Relaxation rate of a facilitated spin chain with a softened constraint

In equilibrium the sites of an infinite chain independently hold 0 or 1, with probabilities 1/3 and 2/3. Site i is redrawn at rate 1 if at least one of the sets {i − 2, i + 1}, {i − 2, i + 2}, {i − 1, i + 2} and {i + 1, i + 2} holds only 1's, and at rate 1/20 otherwise. Bound the generator's gap Δ.

All bounds are rounded outwards (lower ones down, upper ones up). The percentage width comes from the printed bounds, as does the percentage after “at least”, which is rounded down.

Minus the generator is H = Σhᵢ, where hᵢ = g(1 − average over site i), and the rate g depends on the context, which is written with a dot for that site. Comparison with independent sites gives Δ ≥ 1/20.

On 2 free sites (in parentheses) between fixed ones, the slowest blocks of H are
00(00,01,10,11)00 (and 1 more with this spectrum): [[4,−2,−2,0], [−1,3,0,−2], [−1,0,3,−2], [0,−1,−1,2]]/60, eigenvalues 0, 1/20 (×2), 1/10
00(00,01,10,11)01 (and 3 more with this spectrum): [[4,−2,−2,0], [−1,3,0,−2], [−1,0,41,−40], [0,−1,−20,21]]/60, characteristic polynomial x(20x − 1)(1200x² − 1320x + 101), eigenvalues 0, 1/20, (33 − √786)/60, (33 + √786)/60
00(00,01,10,11)11 (and 1 more with this spectrum): [[42,−40,−2,0], [−20,60,0,−40], [−1,0,41,−40], [0,−20,−20,40]]/60, characteristic polynomial x(x − 1)(60x² − 123x + 44), eigenvalues 0, 0.462, 1, 1.59
01(00,01,10,11)01 (and 1 more with this spectrum): [[42,−40,−2,0], [−20,22,0,−2], [−1,0,41,−40], [0,−1,−20,21]]/60, eigenvalues 0, 1/20, 1, 21/20
10(00,01,10,11)01: [[4,−2,−2,0], [−1,41,0,−40], [−1,0,41,−40], [0,−20,−20,40]]/60, characteristic polynomial x(60x − 41)(60x² − 85x + 6), eigenvalues 0, 0.0745, 41/60, 1.34

On 3 free sites, the slowest blocks of H are
00(000,001,010,011,100,101,110,111)00: [[6,−2,−2,0,−2,0,0,0], [−1,5,0,−2,0,−2,0,0], [−1,0,5,−2,0,0,−2,0], [0,−1,−1,42,0,0,0,−40], [−1,0,0,0,5,−2,−2,0], [0,−1,0,0,−1,4,0,−2], [0,0,−1,0,−1,0,4,−2], [0,0,0,−20,0,−1,−1,22]]/60, characteristic polynomial x(20x − 1)²(10x − 1)²(9000x³ − 11250x² + 2100x − 97), eigenvalues 0, 1/20 (×2), 0.0733, 1/10 (×2), 0.142, …
00(000,001,010,011,100,101,110,111)01: [[6,−2,−2,0,−2,0,0,0], [−1,5,0,−2,0,−2,0,0], [−1,0,43,−40,0,0,−2,0], [0,−1,−20,61,0,0,0,−40], [−1,0,0,0,43,−40,−2,0], [0,−1,0,0,−20,23,0,−2], [0,0,−1,0,−1,0,42,−40], [0,0,0,−20,0,−1,−20,41]]/60, eigenvalues 0, 1/20, 0.0821, 0.115, 0.480, …

Upper bounds. A test function Σₓe^(ikx)uₓ gives Δ ≤ f/S, its Dirichlet form over its variance, per site. Below, [w] is 1 where the string w occurs and 0 elsewhere. For u = [0000] at k = 0, f sums probability × rate × |change|² over one direction of each move that contributes: 000(1→0)000 2/2187 × 1/60 × 16; 000(1→0)001 4/2187 × 1/60 × 9; 000(1→0)01 4/729 × 1/60 × 4; 000(1→0)10 4/729 × 1/60 × 1; 000(1→0)11 8/729 × 1/3 × 1; 100(1→0)000 4/2187 × 1/60 × 9; 100(1→0)001 8/2187 × 1/60 × 4; 100(1→0)01 8/729 × 1/60 × 1; 10(1→0)000 4/729 × 1/60 × 4; 10(1→0)001 8/729 × 1/60 × 1; 1(1→0)000 4/243 × 1/60 × 1. S is the Fourier sum of the covariances at all distances, and both come from unrounded values. The best few distinct bounds from each length of string, with k the best multiple of π/2 or π/3 for each u:
u | mean | covariance at distance 0, 1, … | k | S | f | Δ ≤
[0] | 1/3 | 2/9 | 0 | 2/9 | 1297/7290 | 0.801
[00] | 1/9 | 8/81, 2/81 | 0 | 4/27 | 454/3645 | 227/270
[10] | 2/9 | 14/81, −4/81 | π | 22/81 | 571/2430 | 571/660
[000] | 1/27 | 26/729, 8/729, 2/729 | 0 | 46/729 | 193/7290 | 193/460
[010] | 2/27 | 50/729, −4/729, 8/729 | π | 74/729 | 13/162 | 117/148
[0000] | 1/81 | 80/6561, 26/6561, 8/6561, 2/6561 | 0 | 152/6561 | 202/32805 | 101/380
[00000] | 1/243 | 242/59049, 80/59049, 26/59049, 8/59049, … | 0 | 158/19683 | 0.002325 | 0.290
[000000] | 1/729 | 0.00137, 0.000455, 80/531441, 26/531441, … | 0 | 0.00272 | 0.000866 | 0.319
Optimizing u on 2, 3, 7, 9 sites (2, 4, 64, 256 parameters, 0.6 s) gives Δ ≤ 0.758, 0.361, 0.213, 0.208 at k = 0.

Lower bounds. Let εₘ be the least nonzero level of m consecutive terms with the worst fixed boundary. Terms more than 2 apart commute, so their products are ≥ 0, and ‖h‖ ≤ 1. Squaring the block and adding its translates, as Knabe did, then gives Δ ≥ (mεₘ − 2²)/(m − 2), which no length below makes positive. More flexibly, a semidefinite program makes Σᵢⱼhᵢhⱼ/(m − |i − j|) − γΣhᵢ/m + Y⊗1 − 1⊗Y ≥ 0 on the block, where Y acts on the excited states of m − 1 terms, within each class of strings that they connect. Over all translates Y cancels and only distant products are missing, so H² ≥ γH and Δ ≥ γ.
m | largest matrix | εₘ ≥ | that boundary | unknowns in Y | γ | seconds
3 | 8 | 1/20 | 00…00 | 96 | fails (≈ −0.023) | 0.04
4 | 16 | 1/20 | 00…00 | 448 | 0.0662 | 0.2
5 | 32 | 1/20 | 00…00 | 1920 | 0.148 | 2
6 | 64 | 1/20 | 00…00 | 7936 | 0.154 | 90
7 | 128 | 0.049999 | 00…00 | – | not run | 0.1
8 | 256 | 0.049999 | 00…00 | – | not run | 0.5

What mattered at m = 5. Each version of that inequality is limited by a worst block state (uncertified), whose products at distance 0, 1, … add up to about the best γ, in units of its energy. With Y = 0 it has 50, 18, 23, 4, 5% of its energy on successive terms, whereas Y forces equal shares.
version | % of its energy in the leading contexts | products by distance | γ
Y = 0 | 00·11: 46, 01·11: 19, 00·00: 7, 00·10: 7, the rest: 21 | 0.779, −0.229, −0.607, 0.022, 0.025 | none
no products beyond distance 2 | 11·10: 18, 01·10: 13, 00·11: 11, 01·11: 10, the rest: 48 | 0.6216, −0.1371, −0.4317 | 0.0528
full | 01·10: 25, 00·00: 18, 00·10: 17, 01·00: 17, the rest: 23 | 0.201, −0.039, −0.069, 0.009, 0.047 | 0.148

So 0.154 ≤ Δ ≤ 0.208, a width of 26% of the upper bound. The level ε₈ ≤ 0.050001, with ≈0, ≈0, ≈0, ≈0, ≈0, ≈0, ≈0, 100% of its energy on successive terms (averaged over its degenerate states), lies at least 67% below Δ: the ends put it inside the bulk gap.